Is there a complete gap above band 1 of a simple cubic lattice with space group Pm3̄m?

An atom in the infinite continuum has H = −∇² + V with

V = 0.5 (cos x + cos y + cos z) − 0.2 [cos(x + y) + cos(x − y) + cyclic].

Lengths are in units of a/2π and energies of (2πħ/a)²/2m, for a cube of side a. Reciprocal vectors G = (h, j, l) have integer entries, and |G|² = h² + j² + l². Bound Δ = min E₂(k) − max E₁(k), over the whole Brillouin zone of the primitive cell. “+ cyclic” adds the two images, under x → y → z → x, of all the terms before it in its sum.

Bounds are rounded outwards (lower ones down, upper ones up), and squared distances are rounded up. Percentages and bounds on Δ come from the printed numbers, unless marked “before rounding” or “by slope”.

Term by term, V ≥ v = −(0.5×3 + 0.2×6) = −2.7. Treated as separate oscillators (uncertified), the wells give Δ ≈ 1.6.

well at (in units of π) | per primitive cell | V | curvatures κ | quanta √(2κ) | lowest level
(1, 1, 1) | 1 | −2.70 | 1.30, 1.30, 1.30 | 1.61, 1.61, 1.61 | −0.29
(0, 0, 0) | 1 | 0.30 | 0.300, 0.300, 0.300 | 0.775, 0.775, 0.775 | 1.46

Symmetry and time reversal leave 1/48 of the zone, a tetrahedron with corners Γ = (0, 0, 0), X = (1/2, 0, 0), M = (1/2, 1/2, 0) and R = (1/2, 1/2, 1/2), where |k|² ≤ 3/4. Plane waves up to a cutoff give upper bounds. On the rest H(k) ≥ d(G) = (|G| − |k|max)² − 2.7. If every d exceeds 0.7, subtracting Σ V|G⟩⟨G|V/(d − 0.7) over them (Schur) gives a lower matrix, whose levels below 0.7 are lower bounds at every k. Where a coarse search puts the edges, the two matrices give:

G² up to | waves | least d | E₁ at R | E₂ at X
3 | 27 | (√4 − 0.866)² − 2.7 ≈ −1.4 | ≤ −0.437, no lower bound | ≤ 0.309, no lower bound
6 | 81 | (√8 − 0.866)² − 2.7 ≈ 1.2 | [−0.662, −0.568] | [0.216, 0.243]
10 | 147 | (√11 − 0.866)² − 2.7 ≈ 3.3 | [−0.5812, −0.5781] | [0.23866, 0.23958]
16 | 257 | (√17 − 0.866)² − 2.7 ≈ 7.9 | [−0.579270, −0.579234] | [0.239259, 0.239270]

With 257 waves, the symmetry points and corners show that Δ ≤ 0.24 + 0.58 = 0.82:

k | levels for V = 0 | E₁ | E₂
Γ | 0, 1 (×6) | [−0.675, −0.674] | [0.604, 0.605]
X | 1/4 (×2) | [−0.641, −0.640] | [0.239, 0.240]
M | 1/2 (×4) | [−0.609, −0.608] | [0.316, 0.317]
R | 3/4 (×8) | [−0.580, −0.579] | [0.380, 0.381]

In between, use that H(k) − |k|² is affine in k. Cut the domain into eight cells and freeze the lowest state of each centre. Its energy is at least E₁ and convex in k, so the corners prove E₁ ≤ −0.536:

corners (worst 6 cells) | top Ritz value there
(3/8, 3/8, 3/8), (1/2, 1/4, 1/4), (1/2, 1/2, 1/4), R | −0.579, −0.570, −0.572, −0.536
(1/4, 1/4, 0), (1/2, 1/4, 0), M, (1/4, 1/4, 1/4) | −0.617, −0.598, −0.543, −0.577
(1/4, 1/4, 1/4), (1/2, 1/4, 0), M, (1/2, 1/4, 1/4) | −0.567, −0.604, −0.549, −0.588
(1/4, 1/4, 1/4), (1/2, 1/4, 1/4), (1/2, 1/2, 1/4), (3/8, 3/8, 3/8) | −0.587, −0.588, −0.551, −0.581
(1/4, 1/4, 1/4), (1/2, 1/4, 1/4), M, (1/2, 1/2, 1/4) | −0.563, −0.584, −0.555, −0.565
Γ, X, (1/4, 1/4, 0), (1/4, 1/4, 1/4) | −0.608, −0.555, −0.626, −0.586

For E₂, cut the domain afresh, and in each cell add to the lower matrix a large multiple of the projector on the centre's lowest state. That has rank one, so the least eigenvalue μ is still at most E₂. For any point c, μ − |k − c|² is concave in k, so its least value at the corners bounds the whole cell. With rounded entries this gives E₂ ≥ 0.209:

corners (worst 6 cells) | μ there | c | squared distance to c | least difference
(1/4, 0, 0), X, (1/4, 1/4, 0), (3/8, 1/8, 1/8) | 0.350, 0.209, 0.370, 0.287 | X | 0.063, 0, 0.125, 0.047 | 0.209
(1/4, 1/4, 0), X, (1/2, 1/4, 0), (1/4, 1/4, 1/4) | 0.367, 0.219, 0.253, 0.384 | (0.5, 0.06, 0) | 0.099, 0.004, 0.037, 0.162 | 0.215
(1/4, 1/4, 1/4), X, (1/2, 1/4, 0), (1/2, 1/4, 1/4) | 0.382, 0.234, 0.267, 0.299 | (0.5, 0.06, 0.06) | 0.135, 0.008, 0.040, 0.073 | 0.226
(1/4, 1/4, 1/4), (1/2, 1/4, 1/4), M, R | 0.344, 0.299, 0.291, 0.292 | (0.49, 0.49, 0.25) | 0.116, 0.058, 0.063, 0.063 | 0.228
(1/4, 1/4, 0), (1/2, 1/4, 0), M, (1/4, 1/4, 1/4) | 0.352, 0.253, 0.258, 0.386 | (0.5, 0.36, 0) | 0.075, 0.013, 0.020, 0.138 | 0.238
(1/4, 1/4, 1/4), (1/2, 1/4, 0), M, (1/2, 1/4, 1/4) | 0.367, 0.268, 0.271, 0.299 | (0.5, 0.37, 0.06) | 0.113, 0.018, 0.021, 0.051 | 0.248

Conversely, E₁ ≥ −0.579270 at R and E₂ ≤ 0.239270 at X, so Δ ≤ 0.818540. The slack is the distance to that, as a share of its size. Now bisect the worst cell repeatedly, each half keeping its parent's bound if that is better. Here the corner values and distances aren't rounded. For comparison, the last column uses only that √(E + 2.7) has slope at most 1 in k, with at least as many cells.

cells | max E₁ ≤ | min E₂ ≥ | Δ ≥ | slack | time | Δ ≥, by slope
1 + 1 | −0.348 | 0.076 | 0.424 | 48% | 59 ms | −2.033
8 + 8 | −0.536 | 0.209 | 0.745 | 9.0% | 0.5 s | −0.615
40 + 40 | −0.5775 | 0.2390 | 0.8165 | 0.25% | 2.6 s | 0.009

So 0.8165 ≤ Δ ≤ 0.818540, and the gap is complete. Before rounding, the cutoff's uncertainty in the two levels behind the upper bound makes up 2.4% of this interval. Discarding the cells whose bounds rule them out puts the minimum within 0.055 of X, up to symmetry. The oscillator estimate is about 2.0 times the gap.

The same proof at other depths gives:

V scaled by | max E₁ | min E₂ | Δ
0.25 | [0.468, 0.469] | [0.298, 0.302] | [−0.171, −0.166]
0.5 | [0.150, 0.151] | [0.323, 0.325] | [0.172, 0.175]
0.75 | [−0.201, −0.199] | [0.306, 0.308] | [0.505, 0.509]
1 | [−0.579270, −0.5775] | [0.2390, 0.239270] | [0.8165, 0.818540]

The gap opens between 0.25 and 0.5 times this depth.